Sums of squares for a spin-½ chain with XIZ, ZIX, XXX and X terms

Each site n ∈ ℤ has a spin ½, with Pauli matrices Xₙ, Yₙ, Zₙ, and

H = Σₙ [−XₙZₙ₊₂ − ZₙXₙ₊₂ − 0.5 XₙXₙ₊₁Xₙ₊₂ + 0.5 Xₙ].

Bound the ground-state energy per site, e, by writing H as a constant plus squares.

Bounds are rounded outwards (lower ones down, upper ones up), but values after ≈ are rounded to the nearest. Gaps come from the printed numbers.

Term by term, e ≥ −3. Anticommuting terms do better, with a term shared among its translates where that helps: (−X₁Z₃ + 0.5X₃)² = 1.25 and (−0.5Z₁X₃ − 0.5X₁X₂X₃ − 0.5Z₃X₅)² = 0.75, so e ≥ −√1.25 − √0.75 ≥ −1.985.

A square A†A has a nonnegative mean, and a Pauli string's lies in [−1, 1]. Write ≃ for equality once summed over translates.
A = Z₂ − 3Y₁Y₂ + 3iY₁Z₂ + 3Z₁Z₂ has A†A = 28 + 18X₁ + 6Z₁ + 18X₂ + 18X₁X₂ ≃ 28 + 36X₁ + 6Z₁ + 18X₁X₂.
B = 10 + 2X₃ + Z₃ − 6X₁Z₃ − 6X₃Z₅ − 3X₃X₄X₅ has B†B = 186 − 12X₁ + 40X₃ + 20Z₃ − 24Z₅ − 12X₄X₅ − 120X₁Z₃ − 120X₃Z₅ − 60X₃X₄X₅ ≃ 186 + 28X₁ − 4Z₁ − 12X₁X₂ − 240X₁Z₃ − 60X₁X₂X₃.
C = 10 + 2X₃ + Z₃ − 6Z₁X₃ − 6Z₃X₅ − 3X₁X₂X₃ has C†C = 186 − 24Z₁ + 40X₃ + 20Z₃ − 12X₅ − 12X₁X₂ − 120Z₁X₃ − 120Z₃X₅ − 60X₁X₂X₃ ≃ 186 + 28X₁ − 4Z₁ − 12X₁X₂ − 240Z₁X₃ − 60X₁X₂X₃.
The summand of H is then ≃ (1/180) A†A + (1/240) B†B + (1/240) C†C − 307/180 + (1/15) X₁, so e ≥ −307/180 − 1/15 = −319/180 ≈ −1.7722.

A better choice:
D = 10 + 2X₃ + Z₃ − 6X₁Z₃ − 6X₃Z₅ − 3X₃X₄X₅ has D†D = 186 − 12X₁ + 40X₃ + 20Z₃ − 24Z₅ − 12X₄X₅ − 120X₁Z₃ − 120X₃Z₅ − 60X₃X₄X₅ ≃ 186 + 28X₁ − 4Z₁ − 12X₁X₂ − 240X₁Z₃ − 60X₁X₂X₃.
E = 7 + 2X₃ + Z₃ − 4Z₁X₃ − 4Z₃X₅ − 2X₁X₂X₃ has E†E = 90 − 16Z₁ + 28X₃ + 14Z₃ − 8X₅ − 8X₁X₂ − 56Z₁X₃ − 56Z₃X₅ − 28X₁X₂X₃ ≃ 90 + 20X₁ − 2Z₁ − 8X₁X₂ − 112Z₁X₃ − 28X₁X₂X₃.
F = Y₁Y₂ − iY₁Z₂ − iZ₁Y₂ − Z₁Z₂ has F†F = 4 + 4X₁ + 4X₂ + 4X₁X₂ ≃ 4 + 8X₁ + 4X₁X₂.
The summand of H is then ≃ 0.00417 D†D + 0.0089 E†E + 0.026 F†F − 1.68062 − 0.00276 X₁ + 0.03448 Z₁ + 0.01724 X₁X₂ + 0.0008 X₁Z₃ − 0.0032 Z₁X₃ − 0.0006 X₁X₂X₃, so e ≥ −1.7397, after subtracting the sizes of the leftover strings.

Matrix-product states of bond dimension χ give e ≤ −1.401 (χ = 2), −1.515 (χ = 4), −1.524 (χ = 8) and −1.526 (χ = 16 to 32). From its unrounded means, the best has ⟨D†D⟩ = 18.7, ⟨E†E⟩ = 8.1 and ⟨F†F⟩ = 0.712. With their weights these contribute 0.078 + 0.072 + 0.019 = 0.169 to its excess of about 0.214 over −1.7397, and the leftover strings the rest. The best product state found has −1.295, which puts the correlation energy at about 0.231. Gaps to −1.526 below are fractions of that.

A semidefinite program finds the best squares built from all strings, of limited length, in a window of sites, with leftover terms of H bounded by their size:

most factors | most sites spanned | window | strings | e ≥ | gap | time
1 | 1 | 4 | 13 | −2.562 | 448% | 0.02 s
1 | 1 | 12 | 37 | −2.547 | 442% | 0.03 s
2 | 2 | 4 | 40 | −2.080 | 240% | 0.04 s
2 | 2 | 10 | 112 | −2.049 | 226% | 0.4 s
2 | 3 | 6 | 100 | −1.618 | 40% | 0.3 s
3 | 3 | 4 | 112 | −2.080 | 240% | 0.2 s
3 | 3 | 6 | 208 | −1.610 | 36% | 3 s
2 | 3 | 10 | 184 | −1.575 | 21% | 3 s

So −1.575 ≤ e ≤ −1.526. The lower bound comes from the row (2, 3, 10), by a separate certificate that is not printed. The row (2, 3, 6) falls from −1.618 to −1.647 when the squares may not use Xₙ anywhere, −1.639 without Zₙ, −1.623 without XₙYₙ₊₂, −1.623 without YₙXₙ₊₂, −1.623 without Yₙ, −1.620 without ZₙXₙ₊₂, −1.620 without XₙZₙ₊₂ and −1.620 without the identity. Other strings, which it uses no more than these, were not tested.

uncertified mean | best row's optimum | trial state
XₙZₙ₊₂ | 0.636 | 0.614
ZₙXₙ₊₂ | 0.636 | 0.614
XₙXₙ₊₁Xₙ₊₂ | 0.182 | 0.099
Xₙ | −0.421 | −0.499
Zₙ | −0.404 | −0.494
XₙXₙ₊₁ | 0.079 | 0.176